Is there a bond in the 4fφ state of LiHe⁴⁺?

An electron in ℝ³ has H = −½Δ − 3/r_A − 2/r_B in atomic units, with A and B fixed R apart. In ξ = (r_A+r_B)/R and η = (r_B−r_A)/R, the level that becomes 4f in the united atom, 4fφ, has axial angular momentum m = 3, no node in ξ and no node in η. With its energy E(R), does W = E + 6/R have a well, or dip under its limit at infinite R?

Bounds are rounded outwards (lower ones down, upper ones up), with R²E rounded down, distances after "good to" up and chords' coefficients to the nearest. The percentage and the limit on t come from the printed numbers, and are rounded down.

At large R, 4fφ becomes A's n = 4 parabolic state with n₁ = 0, n₂ = 0, at −9/32. There W ≈ −9/32 + 4/R + 80/(3R³) (uncertified), which repels at long range through the charges 2 and 2 of the fragments.

With E = −2p²/R², 2r_Ar_B(H−E) is the sum of X = −∂(ξ²−1)∂ + 9/(ξ²−1) + p²(ξ²−1) − 5Rξ on ξ > 1 and Y = −∂(1−η²)∂ + 9/(1−η²) + p²(1−η²) − Rη on |η| < 1. X's lowest eigenvalue α and Y's lowest β grow with p and cancel at the level, so 4fφ lies above a trial energy exactly when α + β > 0 there. On Laguerre and Legendre series, X and Y are diagonal plus a sum of squares. Dropping the squares beyond a cut gives exact floors under α and β, and zeroing the coefficients beyond it gives ceilings. At R = 106, cuts at N Laguerre and L Legendre terms give:
N | L | W ≥ | W ≤ | above −9/32?
2 | 12 | −0.5657 | −0.2092 | undecided
2 | 14 | −0.4495 | −0.2264 | undecided
2 | 16 | −0.3435 | −0.2364 | undecided
2 | 18 | −0.2708 | −0.2411 | yes
2 | 20 | −0.2481 | −0.2429 | yes
2 | 23 | −0.2438 | −0.2434 | yes

By the virial theorem the product RE falls as R grows, with slope −⟨−½Δ⟩. So a floor under E at R keeps W ≥ −9/32 inwards as far as (RE + 6)/(−9/32). From R = 120:
E(120) ≥ −0.298, so RW ≥ 120×(−0.298) + 6 = −29.76, good to 106.
E(106) ≥ −0.301, so RW ≥ 106×(−0.301) + 6 = −25.906, good to 93.
E(93) ≥ −0.303, so RW ≥ 93×(−0.303) + 6 = −22.179, good to 79.
E(79) ≥ −0.307, so RW ≥ 79×(−0.307) + 6 = −18.253, good to 65.
E(65) ≥ −0.312, so RW ≥ 65×(−0.312) + 6 = −14.28, good to 51.
E(51) ≥ −0.321, so RW ≥ 51×(−0.321) + 6 = −10.371, good to 37.
E(37) ≥ −0.335, so RW ≥ 37×(−0.335) + 6 = −6.395, good to 23.
E(23) ≥ −0.367, so RW ≥ 23×(−0.367) + 6 = −2.441, good to 9.
E(9) ≥ −0.487, so RW ≥ 9×(−0.487) + 6 = 1.617, which isn't negative.
These 9 steps (60 ms) prove W ≥ −9/32 for all R ≤ 120. They exclude neither a well above −9/32 nor one beyond 120. The 4/R alone would allow steps of 4/(9/32) ≈ 14.2; the first is 14, and the shortest but the last 13.

As the lowest level of its symmetry, 4fφ also has a concave R²E, since in lengths scaled by R it is the minimum of expectation values that are linear in R. So its chords are floors, and 5 of them (with coefficients shown rounded) do the same work:
0 to 10: R²E from 0 to −46.82, so W ≥ 1.318/R ≥ 0.13180
10 to 20: R²E from −46.82 to −151.58, so W ≥ 57.94/R² − 4.476/R ≥ −0.07895
20 to 50: R²E from −151.58 to −802.66, so W ≥ 282.473/R² − 15.7027/R ≥ −0.21823
50 to 80: R²E from −802.66 to −1959.7, so W ≥ 1125.74/R² − 32.568/R ≥ −0.23556
80 to 120: R²E from −1959.7 to −4289.79, so W ≥ 2700.48/R² − 52.2523/R ≥ −0.25277

At R = 106, E ≤ −0.30009 lies at least 0.0188 under −9/32, which is at least 33.2% of the repulsion 6/106. Multiplying both charges by t and dividing R by t multiplies E by t² and the repulsion by t³, so 4fφ would dip under its limit for t < 0.332.